When does the well e^(−r) − r²e^(−4r) first bind in the s wave? Pointwise and averaged bounds

Take H = −∇² − g v(r) (ħ = 1, mass ½) in the continuum in three dimensions, with v(r) = e^(−r) − r²e^(−4r). Bound states with ℓ = 0 appear at g = g₁, g₂, …. Write the radial function at zero energy as f/r, and bound g₁ by iterating from f₀ = 1. Compare the start 1 − e^(−3r), and the case of v multiplied by e^(−r).

Bounds are rounded outwards (lower ones down, upper ones up), and Temple's parameter ρ is rounded down. Errors and gaps come from the printed numbers.

Let h = Gf be the bounded solution of −h″ = v f with h(0) = 0. G has a positive kernel and eigenvalues 1/gⱼ, so g₁ lies between the extremes of f/Gf for any positive f (Collatz–Wielandt). Put fₙ₊₁ = Gfₙ.

v f₀ = e^(−r) − r²e^(−4r)
f₁ = 125/128 − e^(−r) + (3/128 + r/16 + r²/16)e^(−4r)
f₀/f₁ has its minimum 1/(125/128) = 128/125 = 1.024 at r = ∞, and diverges at r = 0.
v f₁ = 125e^(−r)/128 − e^(−2r) − 125r²e^(−4r)/128 + (3/128 + r/16 + 17r²/16)e^(−5r) − (3r²/128 + r³/16 + r⁴/16)e^(−8r)
f₂ = 234521591/327680000 − 125e^(−r)/128 + e^(−2r)/4 + (375/16384 + 125r/2048 + 125r²/2048)e^(−4r) − (971/80000 + 73r/2000 + 17r²/400)e^(−5r) + (57/524288 + 21r/32768 + 27r²/16384 + r³/512 + r⁴/1024)e^(−8r)
f₁/f₂ has its minimum (125/128)/(234521591/327680000) ≈ 1.3645 at r = ∞, and has its maximum, from the slopes, (31/32)/(3850269/8192000) = 7936000/3850269 ≈ 2.0612 at r = 0. Then f₃ and f₄ are found in the same way, but not written out.

G is symmetric, so aᵢ₊ⱼ = ∫₀^∞ v fᵢ fⱼ dr depends only on i + j, and each aₖ/aₖ₊₁ is a Rayleigh quotient above g₁.
a₀ = 1 − 1/32 = 31/32 = 0.96875
a₁ = 125/128 − 1/2 − 125/4096 + 3/640 + 1/400 + 17/1000 − 3/32768 − 3/32768 − 3/65536 = 3850269/8192000 ≈ 0.4700035, a₀/a₁ = 7936000/3850269 ≈ 2.061155
a₂ ≈ 0.30615149, a₁/a₂ ≈ 1.535199
a₃ ≈ 0.20577978, a₂/a₃ ≈ 1.487763
a₄ ≈ 0.13900851, a₃/a₄ ≈ 1.480339

Temple's inequality needs a number ρ ≤ g₂. Here Tr G = ∫ r v dr = 125/128 ≈ 0.97656, so g₁ ≤ a₁/a₂ ≤ 1.536 gives g₂ ≥ 1/(125/128 − 1/1.536) ≥ 3.07. With ρ = 3.07, g₁ ≥ (ρaₖ₊₁ − aₖ)/(ρaₖ₊₂ − aₖ₊₁) if the numerator is positive, and k = 0 gives about 0.474161/0.469882. The row for fₙ gives the extremes of fₙ₋₁/fₙ, and then Temple's lower and Rayleigh's upper bound from the unrounded moments up to a₂ₙ, each pair with its relative gap.

iterate | least ratio | greatest | gap/g₁ | Temple | Rayleigh | gap/g₁
f₁ | 1.02 | none | open | 1.00 | 1.536 | 36%
f₂ | 1.36 | 2.07 | 48% | 1.4734 | 1.4804 | 0.47%
f₃ | 1.453 | 1.536 | 5.6% | 1.47856 | 1.478785 | 0.015%
f₄ | 1.4736 | 1.4878 | 0.96% | 1.4787234 | 1.4787314 | 0.00054%

A validated node count gives 1.47872937 < g₁ < 1.47872938, and g₂ ≈ 7.846. Measured from the middle of that interval, the last step divided the least ratio's error by 5.0 and Rayleigh's by 27. Knowing g₂ ≥ 7.84 would raise Temple's bound at f₂ to 1.47861, and cut its error from 0.36% to 0.0081%.

Starting instead from f₀ = 1 − e^(−3r):
v f₀ = e^(−r) − (1 + r²)e^(−4r) + r²e^(−7r)
f₁ = 281685/307328 − e^(−r) + (11/128 + r/16 + r²/16)e^(−4r) − (6/2401 + 4r/343 + r²/49)e^(−7r)
f₀/f₁ has its minimum 1/(281685/307328) = 307328/281685 ≈ 1.0910 at r = ∞, and has its maximum, from the slopes, 3/(7953/10976) = 10976/2651 ≈ 4.1403 at r = 0. Then f₂ is found in the same way, but not written out.
a₀ = 1 − 1/2 − 1/32 + 1/7 + 4/343 − 1/500 = 852381/1372000 ≈ 0.6212690
a₁ ≈ 0.3844193, a₀/a₁ ≈ 1.616123
a₂ ≈ 0.2559298, a₁/a₂ ≈ 1.502050
So a₁/a₂ gives g₁ ≤ 1.503, an error of 1.6% instead of 3.9%, and f₁/f₂ lies between 1.389 and 1.72, a gap of 22% instead of 48%.

For v multiplied by e^(−r), from f₀ = 1:
v f₀ = e^(−2r) − r²e^(−5r)
f₁ = 601/2500 − e^(−2r)/4 + (6/625 + 4r/125 + r²/25)e^(−5r)
f₀/f₁ has its minimum 1/(601/2500) = 2500/601 ≈ 4.1597 at r = ∞, and diverges at r = 0. Then f₂ is found in the same way, but not written out.
a₀ = 1/2 − 2/125 = 121/250 = 0.484
a₁ ≈ 0.05752105, a₀/a₁ ≈ 8.414311
a₂ ≈ 0.009170994, a₁/a₂ ≈ 6.272063
a₃ ≈ 0.001509789, a₂/a₃ ≈ 6.074355
a₄ ≈ 0.0002498522, a₃/a₄ ≈ 6.042728
Tr G = 601/2500 = 0.2404 and g₁ ≤ a₁/a₂ ≤ 6.273 allow ρ = 12.3. Temple's quotient at f₂ is about 0.00939941/0.00156339, so the moments give 6.012 ≤ g₁ ≤ 6.0428, while f₁/f₂ lies between 5.55 and 8.42. These gaps are 0.51% and 48% of the node count's g₁ ≈ 6.036.